Delsarte–Yudin bounds for 53 particles on the sphere S³ with the logarithmic repulsion −ln r

N = 53 classical particles lie on the unit sphere in ℝ⁴, and r is the chord between two. The energy E sums −ln r over all 1378 pairs, and E₀ is its minimum.

Bounds are rounded outwards (lower ones down, upper ones up). Gaps come from the printed bounds, and shares of the gap are rounded so that they add up.

With t = x·y = 1 − r²/2, a pair has f(t) = −½ ln(2 − 2t). The zonal polynomials of S³ are P₁ = t, P₂ = (4t² − 1)/3, P₃ = 2t³ − t, P₄ = (16t⁴ − 12t² + 1)/5, P₅ = (16t⁵ − 16t³ + 3t)/3, P₆ = (64t⁶ − 80t⁴ + 24t² − 1)/7, … By the addition theorem, each structure factor S_k = 1 + (2/53) Σ_pairs P_k(t) is a sum of squares. For h = Σ c_k P_k,
E = 1404.5 c₀ − 26.5 h(1) + Σ_pairs (f − h) + 26.5 Σ_(k≥1) c_k S_k,
so E₀ ≥ 1404.5 c₀ − 26.5 h(1) if h ≤ f and c₁, c₂, … ≥ 0.

Where should h touch f? The uniform moments are ⟨t^j⟩ = 0, 1/4, 0, 1/8, 0, 5/64, 0, 7/128, … If S₁ to S_m vanished, a particle's 52 partners would have Σ t^j = 53⟨t^j⟩ − 1 = −1, 49/4, −1, 45/8, −1, 201/64, −1, 243/128, … up to j = m. Rule m, the Gauss or Radau quadrature for these sums, puts w partners at each root t of a polynomial. As f's derivatives are nonnegative, its Hermite interpolant there is an h ≤ f. Each has c_k ≥ 0, and proves E₀ ≥ 26.5 Σ w f. The last column is the rule's own 1 + Σ w P_(m+1)(t), which no real configuration can make negative. All entries are calculated from the unrounded t and w.
m | polynomial | t (w) | f(t) | lower bound | S_(m+1)
1 | 52t + 1 | −0.019 (52) | −0.3561 | −491 | −16
2 | (t + 1)(68t − 15) | −1 (10.22), 0.221 (41.78) | −0.6931, −0.2220 | −433.5 | −18
3 | 64t² + 4t − 15 | −0.516 (25.36), 0.454 (26.64) | −0.5547, −0.04411 | −403.9 | −8.6
4 | (t + 1)(90t² − 22t − 15) | −1 (3.55), −0.304 (28.18), 0.548 (20.27) | −0.6931, −0.4793, 0.05088 | −395.79 | −8.6
5 | 78t³ + 12t² − 35t − 2 | −0.724 (12.16), −0.056 (25.12), 0.627 (14.72) | −0.6190, −0.3740, 0.1465 | −391.33 | −4.5
6 | (t + 1)(528t³ − 78t² − 198t + 13) | −1 (1.54), −0.577 (15.72), 0.065 (22.36), 0.660 (12.38) | −0.6931, −0.5742, −0.3131, 0.1923 | −390.067 | −3.3
7 | 368t⁴ + 160t³ − 216t² − 60t + 13 | −0.843 (5.57), −0.417 (16.04), 0.149 (19.28), 0.676 (11.12) | −0.6522, −0.5208, −0.2660, 0.2169 | −389.641 | 0.51
At m = 8 the rule needs w = −0.92 at t = −1. Rule 7 has S₉ = 6.5, S₁₀ = 1.5, S₁₁ = −3.0, S₁₂ = 1.1, S₁₃ = 0.91.

For an explicit h of degree 5, round the nodes to −0.7, −0.7, −0.1, −0.1, 0.6, 0.6 (doubled where h is tangent). Calculated unrounded and shown to 5 decimals, f's divided differences are
order 0: −0.61189, −0.61189, −0.39423, −0.39423, 0.11157, 0.11157
order 1: 0.29412, 0.36277, 0.45455, 0.72257, 1.25
order 2: 0.11441, 0.15297, 0.3829, 0.75347
order 3: 0.06426, 0.17687, 0.52939
order 4: 0.08662, 0.27117
order 5: 0.14196
h = −0.61189 + 0.29412(t + 0.7) + 0.11441(t + 0.7)² + 0.06426(t + 0.7)²(t + 0.1) + 0.08662(t + 0.7)²(t + 0.1)² + 0.14196(t + 0.7)²(t + 0.1)²(t − 0.6)
= −0.34679 + 0.49564t + 0.22783t² + 0.1773t³ + 0.22858t⁴ + 0.14196t⁵
= −0.26126 + 0.62865 P₁ + 0.29945 P₂ + 0.15963 P₃ + 0.07143 P₄ + 0.02662 P₅.
Here f − h = (t + 0.7)²(t + 0.1)²(t − 0.6)² f⁽⁶⁾(ξ)/720 ≥ 0, h(1) = 0.92452 and E₀ ≥ −391.5.

Rule 7 violates S₁₁ ≥ 0. Linear programs go further, with h ≤ f proved in interval arithmetic.
degree | k > 7 held at S_k ≈ 0 | nearest shells t (w) with w ≥ 0.01, uncertified | lower bound | next S_k ≤ −0.002 (k ≤ 24) | seconds
11 | 11 | −0.245 (9.88), 0.181 (17.16), 0.679 (10.83) | −389.588 | S₁₂ = −1.2 | 0.08
12 | 11, 12 | −0.156 (8.22), 0.192 (16.01), 0.68 (10.78) | −389.584 | S₁₃ = −1.3 | 0.09
13 | 11, 12, 13 | 0.012 (9.93), 0.241 (11.14), 0.682 (10.58) | −389.559 | S₁₈ = −0.030 | 0.09
18 | 11, 12, 13, 18 | 0.01 (9.89), 0.24 (11.21), 0.682 (10.58) | −389.559 | S₂₁ = −0.11 | 0.1
24 | 11, 12, 13, 18, 21 | 0.015 (9.97), 0.242 (11.01), 0.682 (10.58) | −389.559 | – | 0.1

The best of 1000 numerical descents has, numerically, 12 kinds of site, with t from −0.931 to 0.736. Its verified energy gives −389.559 ≤ E₀ ≤ −389.395. Random positions average −344.50, so the correlation energy (the amount that the upper bound saves) is 44.90. Relative to the correlation energy, the gap is 226% at degree 1, 98% at 2, 32% at 3, 14% at 4, 4.3% at 5, 1.5% at 6, 0.55% at 7, 0.43% at 11, 0.42% at 12, 0.37% at 13, 0.37% at 18 and 0.37% at 24.

Of the remaining gap of 0.164, Σ (f − h) supplies 46.6% (all shares are uncertified, and from unrounded values). Here the trial's pairs are assigned to the relaxed optimum's nearest shell in t:
r | partners, relaxed | partners, trial | share of gap
0.798 | 10.6 | 10.91 | 37.8%
1.232 | 11.0 | 11.47 | 3.5%
1.403 | 9.97 | 8.49 | 0.3%
1.629 | 1.64 | 4.08 | 0.1%
1.668 | 9.06 | 6.34 | under 0.1%
1.791 | 5.85 | 6.75 | 0.6%
1.937 | 3.89 | 3.96 | 4.3%
The S_k supply 53.4%, with 12.6% from those that the next table leaves out. Forbidding P_k at degree 24 adds the last column to the relative gap. A 0 means zero within the solvers' tolerance.
k | c_k | relaxed S_k | trial S_k | share of gap | loss
1 | 0.643 | 0 | 0 | 0% | 924%
2 | 0.326 | 0 | 7.5×10⁻⁷ | under 0.1% | 190%
5 | 0.0580 | 0 | 0.0036 | 3.4% | 12%
6 | 0.0245 | 0 | 0.026 | 10.3% | 3.5%
7 | 0.00798 | 0 | 0.18 | 22.7% | 0.86%
8 | 0 | 1.5 | 1.7 | 0% | 0
9 | 0 | 4.7 | 4.0 | 0% | 0
10 | 0 | 0.99 | 0.84 | 0% | 0
12 | 0.000835 | 0 | 0.32 | 4.4% | 0.064%

No slack term can exceed the gap, so a ground state has every r ≥ 0.37 (by interval bounds on the last f − h; the trial's least is 0.726) and S₁ ≤ 0.164/(26.5c₁) ≤ 0.0097, or |Σx| ≤ 0.72.